Delsarte–Yudin bounds for 101 axes on ℝP³ with the image-screened repulsion 1/r − 1/√(r² + 0.25)

N = 101 undirected axes in ℝ⁴ act as classical particles. Two at an angle θ have the distance r = sin θ. (As unit quaternions they are orientations of a rigid body, and θ is half the rotation angle.) The energy E sums 1/r − 1/√(r² + 0.25) over all 5050 pairs, and E₀ is its minimum.

Bounds are rounded outwards (lower ones down, upper ones up). Gaps come from the printed bounds, and shares of the gap are rounded so that they add up.

Write 1/r − 1/√(r² + 0.25) as f(t), with t = cos²θ. The zonal polynomials of ℝP³ are P₁ = (4t − 1)/3, P₂ = (16t² − 12t + 1)/5, P₃ = (64t³ − 80t² + 24t − 1)/7, P₄ = (256t⁴ − 448t³ + 240t² − 40t + 1)/9, P₅ = (1024t⁵ − 2304t⁴ + 1792t³ − 560t² + 60t − 1)/11, P₆ = (4096t⁶ − 11264t⁵ + 11520t⁴ − 5376t³ + 1120t² − 84t + 1)/13, … By the addition theorem, each structure factor S_k = 1 + (2/101) Σ_pairs P_k(t) is a sum of squares. For h = Σ c_k P_k,
E = 5100.5 c₀ − 50.5 h(1) + Σ_pairs (f − h) + 50.5 Σ_(k≥1) c_k S_k,
so E₀ ≥ 5100.5 c₀ − 50.5 h(1) if h ≤ f and c₁, c₂, … ≥ 0.

Where should h touch f? The uniform moments are ⟨t^j⟩ = 1/4, 1/8, 5/64, 7/128, 21/512, 33/1024, 429/16384, … If S₁ to S_m vanished, a particle's 100 partners would have Σ t^j = 101⟨t^j⟩ − 1 = 97/4, 93/8, 441/64, 579/128, 1609/512, 2309/1024, 26945/16384, … up to j = m. Rule m, the Gauss or Radau quadrature for these sums, puts w partners at each root t of a polynomial. As f's derivatives are nonnegative, its Hermite interpolant there is an h ≤ f. Each has c_k ≥ 0, and proves E₀ ≥ 50.5 Σ w f. The last column is the rule's own 1 + Σ w P_(m+1)(t), which no real configuration can make negative. All entries are calculated from the unrounded t and w.
m | polynomial | t (w) | f(t) | lower bound | S_(m+1)
1 | 400t − 97 | 0.243 (100) | 0.1527 | 771 | −18
2 | t(194t − 93) | 0 (49.41), 0.479 (50.59) | 0.1056, 0.2468 | 893 | −12
3 | 1456t² − 1032t + 81 | 0.090 (71.15), 0.619 (28.85) | 0.1198, 0.3611 | 956.4 | −8.1
4 | t(432t² − 400t + 69) | 0 (32.2), 0.229 (49.17), 0.697 (18.63) | 0.1056, 0.1493, 0.4713 | 985.7 | −5.1
5 | 4224t³ − 4720t² + 1248t − 45 | 0.043 (51.19), 0.339 (34.93), 0.735 (13.89) | 0.1119, 0.1824, 0.5499 | 996.72 | −2.0
6 | t(720t³ − 888t² + 290t − 21) | 0 (20.44), 0.101 (38.61), 0.387 (28.37), 0.746 (12.58) | 0.1056, 0.1218, 0.2006, 0.5746 | 998.75 | 2.8
At m = 7, 4352t⁴ − 3584t³ − 240t² + 400t − 19 has a root outside (0, 1). Rule 6 has S₈ = 5.4, S₉ = −4.8, S₁₀ = 2.6, S₁₁ = 0.50, S₁₂ = 1.3.

For an explicit h of degree 5, round the nodes to 0.05, 0.05, 0.35, 0.35, 0.75, 0.75 (doubled where h is tangent). Calculated unrounded and shown to 6 decimals, f's divided differences are
order 0: 0.113107, 0.113107, 0.186255, 0.186255, 0.585786, 0.585786
order 1: 0.159626, 0.243825, 0.368506, 0.998829, 2.585786
order 2: 0.280663, 0.415606, 1.575807, 3.967393
order 3: 0.449811, 1.65743, 5.978966
order 4: 1.72517, 6.173623
order 5: 6.354933
h = 0.113107 + 0.159626(t − 0.05) + 0.280663(t − 0.05)² + 0.449811(t − 0.05)²(t − 0.35) + 1.72517(t − 0.05)²(t − 0.35)² + 6.354933(t − 0.05)²(t − 0.35)²(t − 0.75)
= 0.104503 + 0.192948t − 0.603722t² + 4.121846t³ − 8.124976t⁴ + 6.354933t⁵
= 0.215611 + 0.553631 P₁ + 0.57486 P₂ + 0.416123 P₃ + 0.217041 P₄ + 0.068266 P₅.
Here f − h = (t − 0.05)²(t − 0.35)²(t − 0.75)² f⁽⁶⁾(ξ)/720 ≥ 0, h(1) = 2.045532 and E₀ ≥ 996.4.

Rule 6 violates S₉ ≥ 0. Linear programs go further, with h ≤ f proved in interval arithmetic.
degree | k > 6 held at S_k ≈ 0 | nearest shells t (w) with w ≥ 0.01, uncertified | lower bound | next S_k ≤ −0.002 (k ≤ 22) | seconds
9 | 9 | 0.15 (27.36), 0.402 (25.41), 0.747 (12.33) | 998.97 | S₁₀ = −3.0 | 0.04
10 | 9, 10 | 0.235 (19.76), 0.428 (19.92), 0.749 (12.06) | 999.166 | S₁₁ = −1.1 | 0.05
11 | 9, 10, 11 | 0.276 (19.05), 0.443 (16.46), 0.75 (11.95) | 999.223 | S₁₄ = −1.5 | 0.07
14 | 9, 10, 11, 14 | 0.284 (18.66), 0.446 (15.91), 0.75 (11.94) | 999.228 | S₁₇ = −1.5 | 0.06
22 | 9, 10, 11, 14, 17 | 0.287 (18.35), 0.446 (15.72), 0.75 (11.94) | 999.229 | – | 0.1

The best of 1000 numerical descents has, numerically, 101 inequivalent sites, with t from 0 to 0.808. Its verified energy gives 999.229 ≤ E₀ ≤ 1000.102. Random positions average 1203.2, so the correlation energy (the amount that the upper bound saves) is 203.1. Relative to the correlation energy, the gap is 113% at degree 1, 53% at 2, 22% at 3, 7.1% at 4, 1.7% at 5, 0.67% at 6, 0.56% at 9, 0.46% at 10, 0.43% at 11, 0.43% at 14 and 0.43% at 22.

Of the remaining gap of 0.873, Σ (f − h) supplies 54.4% (all shares are uncertified, and from unrounded values). Here the trial's pairs are assigned to the relaxed optimum's nearest shell in t:
r | partners, relaxed | partners, trial | share of gap
0.500 | 11.9 | 12.59 | 51.2%
0.744 | 15.7 | 16.24 | 2.8%
0.845 | 18.4 | 18.14 | 0.3%
0.939 | 15.4 | 10.5 | 0.1%
0.973 | 19.9 | 23.66 | under 0.1%
0.996 | 18.7 | 18.87 | under 0.1%
The S_k supply 45.6%, with 7.6% from those that the next table leaves out. Forbidding P_k at degree 22 adds the last column to the relative gap. A 0 means zero within the solvers' tolerance.
k | c_k | relaxed S_k | trial S_k | share of gap | loss
1 | 0.570 | 0 | 4.1×10⁻⁵ | 0.1% | 205%
2 | 0.606 | 0 | 9.0×10⁻⁵ | 0.3% | 98%
4 | 0.267 | 0 | 0.0026 | 4.0% | 19%
5 | 0.114 | 0 | 0.0074 | 4.9% | 6.2%
6 | 0.0287 | 0 | 0.11 | 18.3% | 0.68%
7 | 0 | 3.8 | 4.0 | 0% | 0
8 | 0 | 1.9 | 1.2 | 0% | 0
9 | 0.00438 | 0 | 0.19 | 4.7% | 0.21%
10 | 0.00408 | 0 | 0.24 | 5.7% | 0.12%

No slack term can exceed the gap, so a ground state has every r ≥ 0.22 (by interval bounds on the last f − h; the trial's least is 0.438) and S₁ ≤ 0.873/(50.5c₁) ≤ 0.031.